Casimir inequalities for a spin-½ Heisenberg strip with four sites, one square and two pentagons per cell

Each cell n ∈ ℤ has spins aₙ, bₙ, cₙ and dₙ of length ½ (ħ = 1), and

H = Σₙ [aₙ·bₙ + 2 (aₙ·dₙ + bₙ·cₙ + bₙ·aₙ₊₁) + cₙ·dₙ + dₙ·bₙ₊₁].

Bound the ground-state energy per cell, e, in exact rationals by adding angular momenta.

Bounds and percentage ranges are rounded outwards (lower ends down, upper ends up), but a fraction's decimal after ≈ is rounded to the nearest. The gap and percentages come from the printed bounds.

Averaged over n, let x = ⟨aₙ·bₙ⟩, y = ⟨aₙ·dₙ⟩, z = ⟨bₙ·cₙ⟩, u = ⟨bₙ·aₙ₊₁⟩, v = ⟨cₙ·dₙ⟩ and w = ⟨dₙ·bₙ₊₁⟩, so that e = x + 2y + 2z + 2u + v + w. A block here is two groups of spins, with one coupling inside each and one between them. The pairs in a group of total length A add up to [A(A + 1) − Σs(s + 1)]/2, and groups of lengths A ≥ B have a scalar product in [−B(A + 1), AB]. A block's lowest level is a linear inequality on the means, and a linear program combines these.

Single bonds give x ≥ −3/4, y ≥ −3/4, z ≥ −3/4, u ≥ −3/4, v ≥ −3/4 and w ≥ −3/4, so e ≥ −3/4 − 3/2 − 3/2 − 3/2 − 3/4 − 3/4 = −27/4 = −6.75.

Blocks of three spins:
- a₁·(b₁ + d₁) ≥ −½×(1 + 1), so x + y ≥ −1 (the last optimum had −3/2).
- d₁·(a₁ + c₁) ≥ −½×(1 + 1), so y + v ≥ −1 (was −3/2).
- b₁·(c₁ + a₂) ≥ −½×(1 + 1), so z + u ≥ −1 (was −3/2).
- b₂·(d₁ + c₂) ≥ −½×(1 + 1), so z + w ≥ −1 (was −3/2).
- b₂·(d₁ + a₃) ≥ −½×(1 + 1), so u + w ≥ −1 (was −3/2).
Then e = (x + y) + (y + v) + (3/2)(z + u) + (1/2)(z + w) + (1/2)(u + w) ≥ −1 − 1 − 3/2 − 1/2 − 1/2 = −9/2 = −4.5. An optimal point is x = −1/2, y = −1/2, z = −1/2, u = −1/2, v = −1/2, w = −1/2.

Blocks of four spins:
- d₁·(a₁ + c₁ + b₂) ≥ −½×(3/2 + 1), so y + v + w ≥ −5/4 (was −3/2).
Then e = (x + y) + (y + v + w) + 2(z + u) ≥ −1 − 5/4 − 2 = −17/4 = −4.25. An optimal point is x = −1/4, y = −3/4, z = −3/4, u = −1/4, v = −1/4, w = −1/4. Such blocks of five or six gain nothing in x, y, z, u, v and w alone.

Bring in the uncoupled p = ⟨bₙ·dₙ⟩, q = ⟨bₙ·bₙ₊₁⟩ and r = ⟨bₙ·dₙ₊₁⟩, which must cancel in the end:
- With b₁ + b₂ + d₂ of length ½ or 3/2, 3 a₂·(b₁ + b₂ + d₂) + b₁·b₂ + b₁·d₂ + b₂·d₂ is at least −9/4 − 3/4 = −3 or −15/4 + 3/4 = −3, so 3x + 3y + 3u + p + q + r ≥ −3.
- (a₁ + b₁ + d₁)² ≥ 3/4 (spin ½ or more) puts its three pairs' sum at or above (3/4 − 3×3/4)/2, so x + y + p ≥ −3/4.
- a₂·(b₁ + d₂) ≥ −½×(1 + 1), so y + u ≥ −1.
- (b₁ + a₂ + d₂)² ≥ 3/4 (spin ½ or more) puts its three pairs' sum at or above (3/4 − 3×3/4)/2, so y + u + r ≥ −3/4.
- (b₁ + c₁ + d₁)² ≥ 3/4 (spin ½ or more) puts its three pairs' sum at or above (3/4 − 3×3/4)/2, so z + v + p ≥ −3/4.
- With d₁ + b₂ of length 0 or 1, −2 b₁·(d₁ + b₂) + d₁·b₂ is at least 0 − 3/4 = −3/4 or −1 + 1/4 = −3/4, so w − 2p − 2q ≥ −3/4.
- With b₁ + b₂ of length 0 or 1, −2 d₂·(b₁ + b₂) + b₁·b₂ is at least 0 − 3/4 = −3/4 or −1 + 1/4 = −3/4, so −2p + q − 2r ≥ −3/4.
Then e = (2/9)(3x + 3y + 3u + p + q + r) + (1/3)(x + y + p) + (1/3)(y + u) + (2/3)(y + u + r) + (1/3)(z + u) + (z + v + p) + (2/3)(z + w) + (1/3)(w − 2p − 2q) + (4/9)(−2p + q − 2r) ≥ −2/3 − 1/4 − 1/3 − 1/2 − 1/3 − 3/4 − 2/3 − 1/4 − 1/3 = −49/12 ≈ −4.0833. An optimal point is x = −1/6, y = −3/4, z = −3/4, u = −1/4, v = −1/6, w = −1/4, p = 1/6, q = 1/12, r = 1/4.

All two-group blocks of up to six among seven consecutive spins (ordered a₁, b₁, c₁, d₁, a₂, …), with 24 unknowns, give e ≥ −4 from 12 inequalities, a separate certificate that is not printed. The uncoupled p, q and r were picked with hindsight, by trying subsets of the means in this program's certificate.

From above, take products of blocks in which two groups at full length are coupled to their least total spin. The projection theorem gives the moments, and a bond between blocks has their product. Periods of 1 and 2 cells were searched.
- Single spins, repeated every cell: point a₁, c₁ up and b₁, d₁ down. Then x = −1/4, y = −1/4, z = −1/4, u = −1/4, v = −1/4 and w = 1/4, so e ≤ −7/4 = −1.75.
- Pairs, repeated every cell: couple a₁ with d₁ to a singlet, so that ⟨a₁·d₁⟩ = −3/4; likewise b₁ with c₁. Then x = 0, y = −3/4, z = −3/4, u = 0, v = 0 and w = 0, so e ≤ −3.
- Up to five spins: nothing lower was found.

Numerically, locally translation-invariant density matrices on 11 spins certify e ≥ −3.483 (1 s for the best cluster tried), and a matrix-product state of bond dimension 32 certifies e ≤ −3.471 (0.8 s). The gap between the rational bounds −4 (from all two-group blocks) and −3 is 1.00, about 29% of |e| ≈ 3.471. By the numerical bounds, the rational lower bound's own error is 51 to 53% of that gap.

The matrix-product state has x = −0.194, y = −0.634, z = −0.634, u = −0.226, v = −0.215, w = −0.074, p = 0.150, q = 0.039 and r = 0.160 (uncertified). Its excess over −49/12 is the sum of each inequality's slack times its multiplier:

inequality | slack | multiplier | product
3x + 3y + 3u + p + q + r ≥ −3 | 0.187 | 2/9 | 0.042
x + y + p ≥ −3/4 | 0.072 | 1/3 | 0.024
y + u ≥ −1 | 0.140 | 1/3 | 0.047
y + u + r ≥ −3/4 | 0.050 | 2/3 | 0.033
z + u ≥ −1 | 0.140 | 1/3 | 0.047
z + v + p ≥ −3/4 | 0.051 | 1 | 0.051
z + w ≥ −1 | 0.292 | 2/3 | 0.195
w − 2p − 2q ≥ −3/4 | 0.298 | 1/3 | 0.099
−2p + q − 2r ≥ −3/4 | 0.169 | 4/9 | 0.075

These products, from the rounded means, add up to 0.613.

With coupling J on the x, v and w bonds, e = Jx + 2y + 2z + 2u + Jv + Jw. Keep to coupled pairs. Other blocks then matter too:
- b₁·(a₁ + c₁ + a₂) ≥ −½×(3/2 + 1), so x + z + u ≥ −5/4.
- d₁·(c₁ + b₂) ≥ −½×(1 + 1), so v + w ≥ −1.

J | optimal x, y, z, u, v, w | e ≥
0 to 2 | −1/4, −3/4, −3/4, −1/4, −1/4, −1/4 | −7/2 − (3/4)J
2 to 8 | −3/4, −1/4, −1/4, −1/4, −3/4, −1/4 | −3/2 − (7/4)J